Freezing one spin at a time: a lower bound for an open chain of 9 sites in the attractive Hubbard model

The nine sites have one orbital each, and the eight bonds are 1–2–…–9. The Hamiltonian is H = −t Σ hᵢⱼ + U Σ nᵢ↑nᵢ↓, where hᵢⱼ = Σσ (c†ᵢσ cⱼσ + h.c.) hops along a bond. Here t = 1 and U = −4, so energies are in units of t.

We bound E₀, the lowest energy of this finite lattice model with eight electrons, from below using only 9×9 matrices.

Bounds are rounded outwards (lower ones down, upper ones up), unless marked “about”. Gaps and percentages come from the printed numbers.

The one-electron levels are ±1.902, ±1.618, ±1.176, ±0.618 and 0, so eight free electrons close a shell below a gap of 0.618. Minimizing the one-body part and the interaction separately gives about −26.63. From above, the best determinant found gives −19.779 and a Lanczos vector of spin 0 over 15,876 determinants gives E₀ ≤ −20.742, a correlation energy of 0.963.

Every multiplet has a state with four electrons of each spin. Write H = H↑ + H↓, where H↑ has the up spins' one-body terms and half of the interaction. The down electrons don't move in H↑ (a Falicov–Kimball model), so its minimum is found by freezing them on four sites, lowering those by 2, and filling the lowest four levels. H↓ has the same minimum. There are 126 patterns, in 66 symmetry classes, and all were bounded in interval arithmetic in <0.01 s. These are the lowest eight and the highest two. A bond is cut if just one of its ends holds a frozen electron.

frozen on | equivalent patterns | bonds cut | moving electrons there | energy ≥
{2, 4, 6, 8} | 1 | 8 | 3.25 | −10.7701
{1, 4, 6, 8} | 2 | 7 | 3.21 | −10.5915
{1, 3, 6, 8} | 2 | 7 | 3.23 | −10.5684
{1, 3, 5, 8} | 2 | 7 | 3.25 | −10.5573
{1, 3, 5, 7} | 2 | 7 | 3.29 | −10.4816
{2, 3, 6, 8} | 2 | 6 | 3.15 | −10.4489
{2, 4, 5, 8} | 2 | 6 | 3.16 | −10.4286
{1, 4, 6, 9} | 1 | 6 | 3.18 | −10.4115
{1, 2, 5, 6} | 2 | 3 | 2.93 | −9.7522
{1, 2, 8, 9} | 1 | 2 | 2.68 | −9.6156

With {2, 4, 6, 8} frozen, the filled levels are −3.149, −2.902, −2.543 and −2.176, and the next is 0.000. No pattern cuts more than its eight bonds. Before rounding, the filled levels add up to the table's first energy, so E₀ ≥ 2×(−10.7701) = −21.5402. That closes 86% of the distance from −26.63 to the upper bound and leaves 83% of the correlation energy.

Nothing yet makes the frozen and the moving electrons share one density, as the two spins do at Sᶻ = 0 in any multiplet. Adding Σ wᵢ(nᵢ↑ − nᵢ↓) to H↑ and subtracting it from H↓ leaves H unchanged, and keeps the halves mirror images. A moving electron now pays wᵢ and a frozen one −wᵢ. The table gives mean densities per spin and site for the pattern above, each rounded on its own, and tuned values of w, with w₁ = 0.

equivalent sites | frozen | moving | trial state | w
1, 9 | 0 | 0.12 | 0.34 | 0
2, 8 | 1 | 0.80 | 0.58 | −0.54
3, 7 | 0 | 0.17 | 0.32 | −0.45
4, 6 | 1 | 0.82 | 0.60 | −0.63
5 | 0 | 0.18 | 0.32 | −0.59

lowest patterns now | bonds cut | filled levels' sum ≥ | Σw over the pattern | energy ≥
{2, 4, 6, 8} | 8 | −12.9495 | −2.34 | −10.6095
{1, 3, 5, 8} | 7 | −12.1884 | −1.58 | −10.6084
{1, 4, 6, 8} | 7 | −12.4077 | −1.8 | −10.6077
{1, 3, 5, 7} | 7 | −12.0974 | −1.49 | −10.6074
{1, 3, 6, 8} | 7 | −12.2265 | −1.62 | −10.6065
{1, 4, 6, 9} | 6 | −11.8653 | −1.26 | −10.6053

So E₀ ≥ 2×(−10.6095) = −21.2190, and the gap shrinks by 40%, to 50% of the correlation energy. For other U and electron numbers N the same steps give:

U | N | a lowest pattern at w = 0 | bonds cut | E₀ ≥ | with tuned w | E₀ ≤ (determinant)
0.5 | 8 | {1, 3, 7, 9} | 6 | −9.880 | −9.793 | −9.729
2 | 8 | {1, 3, 7, 9} | 6 | −8.171 | −7.876 | −7.061
4 | 8 | {1, 3, 7, 9} | 6 | −6.737 | −6.331 | −4.604
8 | 8 | {1, 3, 7, 9} | 6 | −5.255 | −4.917 | −2.928
16 | 8 | {1, 3, 7, 9} | 6 | −4.152 | −3.959 | −2.244
−4 | 2 | {5} | 2 | −5.657 | −5.618 | −5.036
−4 | 4 | {3, 7} | 4 | −11.271 | −11.154 | −10.066
−4 | 6 | {2, 5, 8} | 6 | −16.657 | −16.404 | −15.017
−4 | 10 | {1, 3, 5, 7, 9} | 8 | −25.541 | −25.219 | −23.779
−4 | 12 | {1, 3, 4, 6, 7, 9} | 6 | −28.657 | −28.404 | −27.017
−4 | 14 | {1, 2, 4, 5, 6, 8, 9} | 4 | −31.271 | −31.154 | −30.066